Band bottom of a simple cubic array of quantum dots with space group Pn3̄m

A particle in the infinite continuum has H = −∇²/(4π²) + V. The cell is spanned by perpendicular vectors of length 1. With centres in fractional coordinates, V = −1.5 in balls of radius 0.19 centred at (1/4, 1/4, 1/4) and (3/4, 3/4, 3/4); V = −0.8 in balls of radius 0.15 centred at (0, 0, 0), (0, 1/2, 1/2), (1/2, 0, 1/2) and (1/2, 1/2, 0); and V = 0 elsewhere. Bound its least energy E₀.

Bounds are rounded outwards (lower ones down, upper ones up), and each term in a sum's upper bound is rounded up. Percentage widths come from the printed numbers.

The balls fill f = 2×(4π/3)×0.19³ ≈ 0.057462 and 4×(4π/3)×0.15³ ≈ 0.056549 of the cell. So ⟨V⟩ ≈ −0.131432, its variance is σ² ≈ 0.1482, and −1.5 ≤ E₀ ≤ −0.1314. Wave vectors are listed in the reciprocal basis, so exp(2πi G·r) is periodic for integers G = (h, j, l), and |G|² = h² + j² + l². The ground state is periodic, and every wave but the constant has kinetic energy t = |G|² ≥ 1. Temple's bound fails, since 1 − 1.5 doesn't exceed ⟨V⟩. Capping all those t at 1 lowers H to 1 + V minus the projector on the constant. So E is a lower bound if 1 + V − E is positive, with harmonic mean at least 1. At E = −0.6456 that mean is 1/(0.057462/0.1456 + 0.056549/0.8456 + 0.885989/1.6456) ≈ 1.00007.

The Fourier coefficients are V(G) = Σ V f F S, where F = 3(sin x − x cos x)/x³ at x = 2π|G| × radius, and S is the mean of exp(−2πi G·r) over the centres. Let w sum |V(G)|² over a set of equivalent G, so that by Parseval the w total σ². Among the first shells, it vanishes for (1, 0, 0), (2, 1, 0), (3, 0, 0) and (2, 2, 1). Off the constant, H ≥ t − 1.5, so by the Schur complement any E below −0.5 with Σ w/(t − 1.5 − E) ≤ ⟨V⟩ − E is a lower bound. Try E = −0.5001, with F and w calculated from unrounded values:

G | count | t | x | F | S | w | w/(t − 0.9999) ≤
(1, 1, 0) | 12 | 2 | 1.69, 1.33 | 0.742, 0.833 | −1, 0 | 0.04915 | 0.04915
(1, 1, 1) | 8 | 3 | 2.07, 1.63 | 0.633, 0.758 | 0, 1 | 0.009399 | 0.00470
(2, 0, 0) | 6 | 4 | 2.39, 1.88 | 0.535, 0.687 | −1, 1 | 0.00135 | 0.00045
(2, 1, 1) | 24 | 6 | 2.92, 2.31 | 0.368, 0.559 | 1, 0 | 0.02421 | 0.00485
(2, 2, 0) | 12 | 8 | 3.38, 2.67 | 0.238, 0.448 | 1, 1 | 0.01993 | 0.00285

The remaining 0.04416, or 30% of σ², has t ≥ 10 and adds at most 0.00491. The total, 0.06691, is under ⟨V⟩ − E ≥ 0.36866, so E₀ ≥ −0.5001, which beats −0.6456.

Now keep all waves below t = Λ, and write [g] for a function's matrix in them. Schur's bound subtracts ([V²] − [V]²)/(Λ − 1.5 − E) from [V]. Capping the kinetic energy at Λ replaces [V] by [1/(Λ + V − E)]⁻¹ − Λ + E, since a positive g is at least [1/g]⁻¹. Either way, E is a lower bound if t plus that matrix has no eigenvalue below E.

waves | Λ | Ritz (upper) | Schur | capped | width/(⟨V⟩ − E₀) | time
1 | 1 | −0.13 | −0.75 | −0.65 | 1019% | 4 ms
19 | 3 | −0.162 | −0.261 | −0.232 | 137% | 4 ms
57 | 6 | −0.167 | −0.200 | −0.195 | 55% | 8 ms
147 | 11 | −0.1810 | −0.1875 | −0.1870 | 12% | 36 ms
389 | 21 | −0.1817 | −0.1845 | −0.1844 | 5.3% | 0.3 s
1021 | 40 | −0.18244 | −0.18334 | −0.18333 | 1.7% | 2.3 s

So −0.18333 ≤ E₀ ≤ −0.18244. The table's percentages take ⟨V⟩ − E₀ as 0.051008. From 147 waves on, the width falls about as Λ^−1.5. The Ritz state has kinetic energy 0.072, and 14% and 6.4% of its weight in the two sets of balls, which fill 5.7% and 5.7%.

Second-order perturbation theory has Σw/t ≈ 0.02458 + 0.00313 + 0.00034 + 0.00404 + 0.00249, plus at most 0.00442. Its energy, in [−0.1705, −0.1660], is provably too high.

At other strengths:

V scaled by | ⟨V⟩ | capped, one wave | E₀ from 389 waves
−1 | 0.1314 | 0.0613 | [0.1030, 0.1042]
0.25 | −0.0329 | −0.0456 | [−0.03537, −0.03525]
1 | −0.1314 | −0.6456 | [−0.1844, −0.1817]
4 | −0.5257 | −5.0689 | [−2.501, −2.411]